Ground-state bootstrap of a Kerr oscillator with one- and two-photon driving

A bosonic mode a has, with no cut-off on the number of quanta,
  H = a†²a² − 4a†a − 0.5(a† + a) + 0.25(a†² + a²).
Bound its lowest eigenvalue E₀ on both sides.

Bounds, including derived ones, are rounded outwards (lower ones down, upper ones up). Widths and growth factors come from the printed numbers, and keep two significant digits.

Means are taken in a ground state, averaged over complex conjugation, so they are real. The equation of motion is
  [a, H] = 2a†a² + 0.5a† − 4a − 0.5
For y(m, n) = ⟨a†ᵐaⁿ⟩, stationarity is the recursion
  2(m − n) y(m + 1, n + 1) − 0.5n y(m + 1, n − 1) + (m − n)(m + n − 5) y(m, n) + 0.5m y(m − 1, n + 1) + 0.5n y(m, n − 1) − 0.5m y(m − 1, n) − 0.25n(n − 1) y(m, n − 2) + 0.25m(m − 1) y(m − 2, n) = 0
Some of its first cases, as ⟨[O, H]⟩ = 0, are
  O = a: 2⟨a†a²⟩ − 3.5⟨a⟩ − 0.5 = 0
  O = a²: 4⟨a†a³⟩ − 6⟨a²⟩ + ⟨a†a⟩ − ⟨a⟩ + 0.5 = 0
  O = a†a²: 2⟨a†²a³⟩ − 0.5⟨a³⟩ − ⟨a†a²⟩ + 0.5⟨a²⟩ − ⟨a†a⟩ + 0.5⟨a⟩ = 0
  O = a³: 6⟨a†a⁴⟩ − 6⟨a³⟩ + 1.5⟨a†a²⟩ − 1.5⟨a²⟩ + 1.5⟨a⟩ = 0
No operator lowers the ground energy, so ⟨O†[H, O]⟩ ≥ 0:
  O = a: −2⟨a†²a²⟩ − 0.5⟨a²⟩ + 4⟨a†a⟩ + 0.5⟨a⟩ ≥ 0
  O = a†: 2⟨a†²a²⟩ + 0.5⟨a²⟩ − 0.5⟨a⟩ − 4 ≥ 0
  O = a†a: −⟨a²⟩ + 0.5⟨a⟩ ≥ 0
  O = a²: −4⟨a†³a³⟩ − ⟨a†a³⟩ + 6⟨a†²a²⟩ + ⟨a†a²⟩ − 0.5⟨a²⟩ ≥ 0
  O = a†²: 4⟨a†³a³⟩ + ⟨a†a³⟩ + 18⟨a†²a²⟩ − ⟨a†a²⟩ + 2.5⟨a²⟩ − 2⟨a⟩ − 12 ≥ 0

For a short certificate, H equals −7.65 + v†Gv, where the positive pivots of G's Gaussian elimination show that it is a sum of squares:
  v = (a², a†a, a, 1), G = [0.115, 0, −0.09945, 0.25; 0, 0.885, 0.09945, −2.494; −0.09945, 0.09945, 0.103, −0.5; 0.25, −2.494, −0.5, 7.65], pivots ≈ 0.12, 0.89, 0.0058, 0.076
So E₀ ≥ −7.65.

By themselves, squares O†O with O above degree 2 add nothing, since their leading terms can't cancel. They count in the rows that impose both ⟨O†O⟩ ≥ 0 and ⟨O†[H, O]⟩ ≥ 0. The table has the least and greatest ⟨H⟩ that the constraints allow, for all O up to a degree, from exactly checked semidefinite duals. The width between them is relative to 1.66, the best upper bound's gain over the best coherent state, whose energy is about −5.312.

constraints | free moments | lower | upper | width | seconds
squares only | 8 | −7.069 | none | — | 0.01
both, degree 2 | 7 | −7.040 | −3.16 | 2.3 | 0.02
both, degree 3 | 10 | −7.006 | −6.59 | 0.25 | 0.04
both, degree 4 | 13 | −6.97253 | −6.84 | 0.080 | 0.06
both, degree 5 | 16 | −6.97237781 | −6.97237780 | 6.0×10⁻⁹ | 0.1

A trial state with 70 oscillator states gives E₀ ≤ −6.97237780. With constraints left out at degree 4, each bound's distance from the opposite end of the best interval, [−6.97237781, −6.97237780], grows by the factor in brackets:

restriction | lower | upper
O above degree 2 only annihilates | −7.006 (×220) | −3.96 (×23)
O above degree 2 has at most one creation operator | −6.999 (×170) | −4.97 (×15)
⟨O†[H, O]⟩ ≥ 0 only to degree 3, stationarity kept | −6.97304 (×4.4) | −6.71 (×2.0)
⟨O†O⟩ only to degree 3 | −6.999 (×170) | −6.79 (×1.4)

With ⟨H⟩ at most the trial state's energy, the constraints bound other means, beside uncertified values.

mean of | certified at degree 4 | an optimum with squares only
a†a | [2.5903, 2.5978] | 2.62
a†²a² | [4.458, 4.490] | 4.49
a† + a | [1.7345, 1.7408] | 1.50
a†² + a² | [−0.8062, −0.8002] | −1.35

The best coherent state, rounded to a = 0.5 − 1.4i, gives E₀ ≤ −5.310. On the Fock states |0⟩, |2⟩, |3⟩, |4⟩, |5⟩,
  H = [0, 0.25√2, 0, 0, 0; 0.25√2, −6, −0.5√3, 0.5√3, 0; 0, −0.5√3, −6, −1, 0.5√5; 0, 0.5√3, −1, −4, −0.5√5; 0, 0, 0.5√5, −0.5√5, 0],
and the vector (−0.05, 0.9, 1, 0.02, −0.16) gives E₀ ≤ −6.9685. The ratio ⟨a†²a²⟩/⟨a†a⟩² is in [0.6605, 0.6692], so the number distribution is narrower than Poisson's.